H₄³⁺ as an irregular cluster: a lower bound from the local energy, built term by term

An electron moves around these fixed nuclei, with positions (x, y, z) in bohr:
  1: charge 1 at (0, 0.5, −0.6)
  2: charge 1 at (0.4, −1, −0.1)
  3: charge 1 at (1, 0.5, 0.4)
  4: charge 1 at (−1.4, 0, 0.3)
E is the ground-state energy. In atomic units, without the constant repulsion between the nuclei, H = −∇²/2 + V, where V is the sum over the nuclei of −(charge)/(distance from the nucleus). Write Δ for ∇².
A variational calculation with many Gaussians gives E ≈ −2.5354 (computed). The task is to prove a lower bound without a basis set.

Terms that are alike share a coefficient, and are written as sums:
  Σ is over all the nuclei
  Σ_A is over nucleus 1
  Σ_B is over nucleus 2
  Σ_C is over nucleus 3
  Σ_D is over nucleus 4
  Σ_K is over the pair (1, 3), 1.4 apart
  Σ_L is over the pair (1, 2), 1.6 apart
  Σ_M is over the pair (2, 3), 1.7 apart
  Σ_N is over the pair (1, 4), 1.7 apart
  Σ_O is over the pair (2, 4), 2.1 apart
  Σ_P is over the pair (3, 4), 2.5 apart
  Σ_U is over the triple (1, 2, 4)
Inside a sum, a, b and d are the electron's distances from the first, second and third nucleus. So |∇a| = 1 and Δa = 2/a, and c = ∇a·∇b is the cosine of the angle between the directions to the two nuclei. Also r² = x² + y² + z².

The local energy of φ = exp(−S) is
  W = Hφ/φ = V + ΔS/2 − |∇S|²/2.
For any state ψ, integration by parts gives ⟨ψ|H − W|ψ⟩ = ∫|∇ψ − ψ∇φ/φ|²/2 ≥ 0, so E ≥ inf W (Barta's inequality). Here S must be finite inside the region. It may have cusps, but no kink across a surface, which would add a delta function to W. W is concave in the coefficients of S, so optimizing them is a convex problem with one constraint for each configuration, and only a few constraints are active. Adding a multiple of f to S changes W at the rate Δf/2 − ∇S·∇f. It can raise the best bound by at most its coefficient times the sum of these rates, weighted by the active constraints' Lagrange multipliers. Limits are for ε → 0⁺. Where W diverges, the constraint is that its leading coefficient is not negative, and the rates are those of that coefficient. The rates use the printed coefficients. Multipliers and optimized values are only computed. The multipliers add up to 1, apart from those where W diverges, and negligible ones are left out. “Proved” means that W ≥ the bound was verified for all configurations by interval arithmetic on boxes, with 1/r as a coordinate far away, and with each pole bounded through its coefficient. Proved bounds are rounded down, and the gaps and their percentages come from the bounds and E as printed.

Start with S = α Σ_A(a) + β Σ_B(a) + γ Σ_C(a) + δ Σ_D(a), a product of orbitals on all the nuclei. W's poles at the nuclei must not be negative, so α ≥ 1, β ≥ 1, γ ≥ 1 and δ ≥ 1. But far away all the ∇a are parallel, so |∇S|² tends to at least 16, and the best bound is only −8. S needs each cusp only near its own nucleus.

Each new term comes from a scan of simple ones, with additive constants sized from the variational calculation. Every candidate in turn is added, with all the coefficients roughly optimized, and one is picked by how close its bound comes to the computed E, with a penalty for a long formula. The other candidates shown are sampled afterwards, favouring those that gain, but leaving out any that beat it or nearly tie. Pairs of the candidates shown are tried too, though some may be skipped. A pair is kept only if it looks clearly better than those tried that include the term picked and have no tiny coefficient. The search also tries dropping a term that it added earlier, or changing any additive constant in it. These tries are reported only when they are adopted.

Round 1. About 350 candidates are tried for a term ηf, including these:
  f = Σ_A(a²/(3 + a)), Δf = Σ_A(6/(3 + a) − 6a/(3 + a)² + 2a²/(3 + a)³).
  f = Σ_K(a/(a + b)), Δf = Σ_K(2/(a(a + b)) − 2(2 + c)/(a + b)² − 2a/(b(a + b)²) + 4a(1 + c)/(a + b)³).
  f = ln(Σ(1/(5 + a)⁴)), for which, with m for the sum, ∇m = Σ((−4/(5 + a)⁵)∇a), Δm = Σ(20/(5 + a)⁶ − 8/(a(5 + a)⁵)) and Δf = Δm/m − |∇m|²/m².
  f = Σ_L((a − b)²/(a + b)²), Δf = Σ_L(4(a − b)/(a(a + b)²) − 4(a − b)/(b(a + b)²) + 4(1 − c)/(a + b)² − 4(a − b)²/(a(a + b)³) − 4(a − b)²/(b(a + b)³) + 12(1 + c)(a − b)²/(a + b)⁴).
  f = Σ_U(ln(a² + b² + d²)).
  f = ln(Σ(exp(−1.2a))), for which, with m for the sum, ∇m = Σ((−1.2 exp(−1.2a))∇a), Δm = Σ((1.44 − 2.4/a) exp(−1.2a)) and Δf = Δm/m − |∇m|²/m².
With all the coefficients optimized again:
  f | best η | bound
  Σ_A(a²/(3 + a)) | −1.1 | −5.51
  Σ_K(a/(a + b)) | no gain (meaning under about 1% of what is left to gain)
  ln(Σ(1/(5 + a)⁴)) | −2.8 | −2.73
  Σ_L((a − b)²/(a + b)²) | −0.95 | −4.70
  Σ_U(ln(a² + b² + d²)) | no gain
  ln(Σ(exp(−1.2a))) | −0.97 | −2.62
Keep ln(Σ(exp(−1.2a))), so that S = α Σ_A(a) + β Σ_B(a) + γ Σ_C(a) + δ Σ_D(a) + η ln(Σ(exp(−1.2a))).
With η = −0.97, δ = 0.128, γ = 0.19, β = 0.17 and α = 0.26, E ≥ −2.629 is proved, which leaves a gap of 0.094 to the computed E.

Round 2. About 310 candidates are tried for a term ζf, including these:
  f = Σ_U(abd/(a + b + d)²).
  f = Σ_P((a − b)²), Δf = Σ_P(12 − 4a/b − 4b/a − 4c).
  f = Σ_L((a − b)⁴), Δf = Σ_L(8(a − b)³/a − 8(a − b)³/b + 24(1 − c)(a − b)²).
  f = Σ_K((a − b)²), Δf = Σ_K(12 − 4a/b − 4b/a − 4c).
  f = Σ_N(ab/(a + b)), Δf = Σ_N(2a/(b(a + b)) + 2b/(a(a + b)) + 2c/(a + b) − 2a(2 + c)/(a + b)² − 2b(2 + c)/(a + b)² + 4ab(1 + c)/(a + b)³).
  f = ln(Σ(1/(2 + a))), for which, with m for the sum, ∇m = Σ((−1/(2 + a)²)∇a), Δm = Σ(2/(2 + a)³ − 2/(a(2 + a)²)) and Δf = Δm/m − |∇m|²/m².
With all the coefficients optimized again:
  f | best ζ | bound
  Σ_U(abd/(a + b + d)²) | no gain
  Σ_P((a − b)²) | 0.0018 | −2.623
  Σ_L((a − b)⁴) | −0.00054 | −2.621
  Σ_K((a − b)²) | no gain
  Σ_N(ab/(a + b)) | −0.051 | −2.624
  ln(Σ(1/(2 + a))) | 0.82 | −2.606
Keep ln(Σ(1/(2 + a))), so that S = α Σ_A(a) + β Σ_B(a) + γ Σ_C(a) + δ Σ_D(a) + η ln(Σ(exp(−1.2a))) + ζ ln(Σ(1/(2 + a))).
With ζ = 0.8, η = −1.06, δ = 0.157, γ = 0.227, β = 0.216 and α = 0.3, E ≥ −2.61 is proved, which leaves a gap of 0.075.
At the optimum, the active constraints are:
  (1) (−0.16, 1.06, −0.01), 0.83 from nucleus 1: multiplier 0.592
  (2) (0.9, 0.1, −0.7), 0.99 from nucleus 1: multiplier 0.24
  (3) (0, −0.05, 0.45), 1.1 from nucleus 3: multiplier 0.1
  (4) (−0.4, −0.3, −0.9), 0.94 from nucleus 1: multiplier 0.06
  (5) (0.42, −1.07, −0.1), 0.073 from nucleus 2: multiplier 0.008
  (6) (0.4 + ε, −1, −0.1), on nucleus 2: εW → β − 0.887η − 0.194ζ − 1 (to three digits), multiplier 0.33

Round 3. About 300 candidates are tried for a term κf, including these:
  f = Σ_N(1/(a² + b²)), Δf = Σ_N(−12/(a² + b²)² + 8a²/(a² + b²)³ + 8b²/(a² + b²)³ + 16abc/(a² + b²)³).
  f = ln(Σ(exp(−2a))), for which, with m for the sum, ∇m = Σ((−2 exp(−2a))∇a), Δm = Σ((4 − 4/a) exp(−2a)) and Δf = Δm/m − |∇m|²/m².
  f = Σ_P(1/(3 + ab)), Δf = Σ_P(−2a/(b(3 + ab)²) − 2b/(a(3 + ab)²) − 2c/(3 + ab)² + 2a²/(3 + ab)³ + 2b²/(3 + ab)³ + 4abc/(3 + ab)³).
  f = Σ_M(1/(0.3 + ab)), Δf = Σ_M(−2a/(b(0.3 + ab)²) − 2b/(a(0.3 + ab)²) − 2c/(0.3 + ab)² + 2a²/(0.3 + ab)³ + 2b²/(0.3 + ab)³ + 4abc/(0.3 + ab)³).
  f = Σ_O((a − b)³), Δf = Σ_O(−6a²/b + 30a + 6b²/a − 30b − 12ac + 12bc).
  f = Σ_D(ln(3 + a)), Δf = Σ_D(2/(a(3 + a)) − 1/(3 + a)²).
  f = ln(0.5 Σ_A(exp(−2a)) + Σ_B(exp(−2a)) + Σ_C(exp(−2a)) + Σ_D(exp(−2a))).
With all the coefficients optimized again:
  f | rates at (1), (2), (3), (4), (5), (6) | weighted sum | best κ | bound
  Σ_N(1/(a² + b²)) | 0.16, 0.16, −0.021, 0.17, 0.20, 0 | 0.14 | 0.019 | −2.604
  ln(Σ(exp(−2a))) | 0.890, 1.06, 0.685, 1.08, −21.8, −1.84 | 0.13 | 0.15 | −2.597
  Σ_P(1/(3 + ab)) | 0.026, 0.058, −0.038, 0.052, 0.092, 0 | 0.029 | no gain
  Σ_M(1/(0.3 + ab)) | 0.36, 0.45, 0.14, 0.36, −77, −19 | −6.5 | −0.00076 | −2.605
  Σ_O((a − b)³) | 0.97, 0.45, −2.0, −1.6, 160, 13 | 6.0 | no gain
  Σ_D(ln(3 + a)) | 0.016, −0.17, 0.17, 0.0081, −0.16, 0 | −0.015 | no gain
  ln(0.5 Σ_A(exp(−2a)) + Σ_B(exp(−2a)) + Σ_C(exp(−2a)) + Σ_D(exp(−2a))) | 1.1, 1.1, 0.66, 1.2, −22, −1.9 | 0.25 | 0.12 | −2.586
Keep ln(0.5 Σ_A(exp(−2a)) + Σ_B(exp(−2a)) + Σ_C(exp(−2a)) + Σ_D(exp(−2a))), so that S = α Σ_A(a) + β Σ_B(a) + γ Σ_C(a) + δ Σ_D(a) + η ln(Σ(exp(−1.2a))) + ζ ln(Σ(1/(2 + a))) + κ ln(0.5 Σ_A(exp(−2a)) + Σ_B(exp(−2a)) + Σ_C(exp(−2a)) + Σ_D(exp(−2a))).
With κ = 0.12, ζ = 1.1, η = −1.397, δ = 0.144, γ = 0.212, β = 0.2 and α = 0.26, E ≥ −2.589 is proved, which leaves a gap of 0.054.

Round 4. About 300 candidates are tried for a term νf, including these:
  f = z²/√(1 + r²), Δf = −7z²/((1 + r²)√(1 + r²)) + 3r²z²/((1 + r²)²√(1 + r²)) + 2/√(1 + r²).
  f = ln(Σ_A(exp(−2a)) + Σ_B(exp(−2a)) + Σ_C(exp(−2a)) + 2 Σ_D(exp(−2a))).
  f = ln(Σ_A(exp(−1.2a)) + Σ_B(exp(−1.2a)) + Σ_C(exp(−1.2a)) + 2 Σ_D(exp(−1.2a))).
  f = z²/√(0.3 + r²), Δf = −7z²/((0.3 + r²)√(0.3 + r²)) + 3r²z²/((0.3 + r²)²√(0.3 + r²)) + 2/√(0.3 + r²).
With all the coefficients optimized again:
  f | best ν | bound
  z²/√(1 + r²) | −0.0052 | −2.585
  ln(Σ_A(exp(−2a)) + Σ_B(exp(−2a)) + Σ_C(exp(−2a)) + 2 Σ_D(exp(−2a))) | 0.10 | −2.574
  ln(Σ_A(exp(−1.2a)) + Σ_B(exp(−1.2a)) + Σ_C(exp(−1.2a)) + 2 Σ_D(exp(−1.2a))) | 0.18 | −2.580
  z²/√(0.3 + r²) | −0.0037 | −2.585
Keep ln(Σ_A(exp(−2a)) + Σ_B(exp(−2a)) + Σ_C(exp(−2a)) + 2 Σ_D(exp(−2a))), so that S = α Σ_A(a) + β Σ_B(a) + γ Σ_C(a) + δ Σ_D(a) + η ln(Σ(exp(−1.2a))) + ζ ln(Σ(1/(2 + a))) + κ ln(0.5 Σ_A(exp(−2a)) + Σ_B(exp(−2a)) + Σ_C(exp(−2a)) + Σ_D(exp(−2a))) + ν ln(Σ_A(exp(−2a)) + Σ_B(exp(−2a)) + Σ_C(exp(−2a)) + 2 Σ_D(exp(−2a))).
With ν = 0.1, κ = 0.1, ζ = 1.18, η = −1.602, δ = 0.132, γ = 0.191, β = 0.1772 and α = 0.246, E ≥ −2.575 is proved, which leaves a gap of 0.040.

So far, S = 0.246 Σ_A(a) + 0.1772 Σ_B(a) + 0.191 Σ_C(a) + 0.132 Σ_D(a) − 1.602 ln(Σ(exp(−1.2a))) + 1.18 ln(Σ(1/(2 + a))) + 0.1 ln(0.5 Σ_A(exp(−2a)) + Σ_B(exp(−2a)) + Σ_C(exp(−2a)) + Σ_D(exp(−2a))) + 0.1 ln(Σ_A(exp(−2a)) + Σ_B(exp(−2a)) + Σ_C(exp(−2a)) + 2 Σ_D(exp(−2a)))
gives E ≥ −2.575. The gap is 1.6% of the binding energy, −E.

The search went further. Those steps are left out, as each gained little or was not proved, but they did lead to a better bound. The best one proved is E ≥ −2.571, which leaves a gap of 0.036, and comes from
  S = 0.248 Σ_A(a) + 0.167 Σ_B(a) + 0.202 Σ_C(a) + 0.126 Σ_D(a) − 1.62 ln(Σ(exp(−1.2a))) + 1.08 ln(Σ(1/(2 + a))) + 0.1 ln(0.5 Σ_A(exp(−2a)) + Σ_B(exp(−2a)) + Σ_C(exp(−2a)) + Σ_D(exp(−2a))) + 0.11 ln(Σ_A(exp(−2a)) + Σ_B(exp(−2a)) + Σ_C(exp(−2a)) + 2 Σ_D(exp(−2a))) − 0.04 Σ_K(ln(a + b)).